Ground-state bootstrap of a circuit of five Josephson junctions on four islands

Superconducting islands 1, 2, 3 and 4 and the ground, 0, are joined by the junctions 1–0, 1–4, 2–3, 3–0 and 4–0. A junction of the default area, 1, has capacitance C and Josephson energy 15, in units of e²/2C. A further capacitance C joins each of 1–2, 2–3 and 3–4. H = 4nᵀc⁻¹n + V, where c is the capacitance matrix in units of C, nⱼ = −i ∂/∂φⱼ counts Cooper pairs, with no cut-off, and
  V = −15 cos φ₁ − 15 cos φ₃ − 15 cos φ₄ − 15 cos(φ₁ − φ₄) − 15 cos(φ₂ − φ₃).
Bound the ground energy E₀ on both sides.

Bounds, including derived ones, are rounded outwards (lower ones down, upper ones up). Gaps and growth factors come from the printed numbers.

Here c = [3, −1, 0, −1; −1, 3, −2, 0; 0, −2, 4, −1; −1, 0, −1, 3], so the charging energy is 2.1n₁² + 2.6n₁n₂ + 1.8n₁n₃ + 2n₁n₄ + 2.9n₂² + 3.4n₂n₃ + 2n₂n₄ + 2.1n₃² + 2n₃n₄ + 2n₄². The ground state is invariant under (φ₁, φ₂, φ₃, φ₄) → (−φ₁, −φ₂, −φ₃, −φ₄). For an angle θ, write i[H, θ] = 2κm with [θ, m] = i, and V′ = i[m, V]. The stationarity of m sin tθ is the recursion 2κt⟨m cos tθ m⟩ = ⟨V′ sin tθ⟩ − ½κt³⟨cos tθ⟩. For instance, at t = 1:
  θ = φ₁: κ = 2.1, m = (21n₁ + 13n₂ + 9n₃ + 10n₄)/21, V′ = (105 sin φ₁ + 45 sin φ₃ + 50 sin φ₄ + 55 sin(φ₁ − φ₄) + 20 sin(φ₂ − φ₃))/7
    ⟨m cos θ m⟩ = (1050 − 147⟨cos φ₁⟩ + 550⟨cos φ₄⟩ − 1050⟨cos 2φ₁⟩ − 450⟨cos(φ₁ + φ₃)⟩ − 500⟨cos(φ₁ + φ₄)⟩ + 500⟨cos(φ₁ − φ₄)⟩ + 450⟨cos(φ₁ − φ₃)⟩ − 550⟨cos(2φ₁ − φ₄)⟩ − 200⟨cos(φ₁ + φ₂ − φ₃)⟩ + 200⟨cos(φ₁ − φ₂ + φ₃)⟩)/588
  θ = φ₁ − φ₄: κ = 2.1, m = (11n₁ + 3n₂ − n₃ − 10n₄)/21, V′ = (55 sin φ₁ − 5 sin φ₃ − 50 sin φ₄ + 105 sin(φ₁ − φ₄) + 20 sin(φ₂ − φ₃))/7
    ⟨m cos θ m⟩ = (1050 + 500⟨cos φ₁⟩ + 550⟨cos φ₄⟩ − 147⟨cos(φ₁ − φ₄)⟩ − 550⟨cos(2φ₁ − φ₄)⟩ + 50⟨cos(φ₁ + φ₃ − φ₄)⟩ − 500⟨cos(φ₁ − 2φ₄)⟩ − 50⟨cos(φ₁ − φ₃ − φ₄)⟩ − 1050⟨cos(2φ₁ − 2φ₄)⟩ − 200⟨cos(φ₁ + φ₂ − φ₃ − φ₄)⟩ + 200⟨cos(φ₁ − φ₂ + φ₃ − φ₄)⟩)/588

For a real periodic F, H is the local energy ε = (H exp F)/exp F plus a positive form in the operators ∂ⱼ − ∂ⱼF. Take
  F = 1.4 cos φ₁ + 1.5 cos φ₃ + 1.2 cos φ₄ + 1.5 cos(φ₁ − φ₄) + 1.8 cos(φ₂ − φ₃)
  ∂₁F = −1.4 sin φ₁ − 1.5 sin(φ₁ − φ₄)
  ∂₂F = −1.8 sin(φ₂ − φ₃)
  ∂₃F = −1.5 sin φ₃ + 1.8 sin(φ₂ − φ₃)
  ∂₄F = −1.2 sin φ₄ + 1.5 sin(φ₁ − φ₄)
  ε = −10.815 − 13.86 cos φ₁ − 1.08 cos φ₂ − 11.85 cos φ₃ − 14.91 cos φ₄ + 2.058 cos 2φ₁ + 1.89 cos(φ₁ + φ₃) + 1.68 cos(φ₁ + φ₄) − 13.53 cos(φ₁ − φ₄) − 1.89 cos(φ₁ − φ₃) − 12.12 cos(φ₂ − φ₃) + 2.3625 cos 2φ₃ + 1.8 cos(φ₃ + φ₄) − 1.8 cos(φ₃ − φ₄) + 1.44 cos 2φ₄ + 2.31 cos(2φ₁ − φ₄) + 1.008 cos(φ₁ + φ₂ − φ₃) − 0.225 cos(φ₁ + φ₃ − φ₄) + 1.8 cos(φ₁ − 2φ₄) + 0.225 cos(φ₁ − φ₃ − φ₄) − 1.008 cos(φ₁ − φ₂ + φ₃) + 1.08 cos(φ₂ − 2φ₃) + 2.3625 cos(2φ₁ − 2φ₄) + 1.08 cos(φ₁ + φ₂ − φ₃ − φ₄) − 1.08 cos(φ₁ − φ₂ + φ₃ − φ₄) + 2.592 cos(2φ₂ − 2φ₃)
A sum of squares proves ε ≥ −61.9, so E₀ ≥ −61.9.

At level L, an operator O combines products of up to L of V's exponentials, and of up to L − 1 with one nⱼ. Every state has ⟨O†O⟩ ≥ 0, and the ground state is stationary and has ⟨O†[H, O]⟩ ≥ 0 too. The least and greatest ⟨H⟩ that they allow bound E₀, by exactly checked semidefinite duals. The gap is from the lower bound to the best trial energy, relative to the zero-point energy, E₀ − min V ≈ 16.1.

L | operators | lower, from ⟨O†O⟩ alone | lower | upper | gap | seconds
1 | 15 | −59.70 | −59.62 | none | 0.045 | 0.1
2 | 99 | −58.908 | −58.8962 | −56.9 | 2.0×10⁻⁴ | 110

Trial states give E₀ ≤ −54.5 (a product state) and E₀ ≤ −58.8929 (all |nⱼ| ≤ 9). With constraints left out at level 2:

restriction | lower | distance from the best trial energy grows by
only multiples of one term's angle | −58.8974 | ×1.4
⟨O†[H, O]⟩ ≥ 0 only at level 1, stationarity kept | −58.908 | ×4.6
no new operator uses φ₁ | −58.8977 | ×1.5

The constraints bound other means too. The last two columns are uncertified.

mean of | certified at level 2, with ⟨H⟩ ≤ the trial energy | an optimum of ⟨O†O⟩ ≥ 0 at level 1 | product state
cos φ₁ | [0.89476, 0.89496] | 0.89 | 0.90
cos(φ₁ − φ₄) | [0.89231, 0.89250] | 0.89 | 0.82

With a flux phase of π on junction 1–4 instead, level 2 and a trial state put E₀ in [−39.395, −39.315], higher by at least 19.4. The harmonic approximation min V + ½Σω, with min V ≈ −75 and ω ≈ 4.98, 7.23, 9.99, 10.95, gives −58.425, which is provably too high.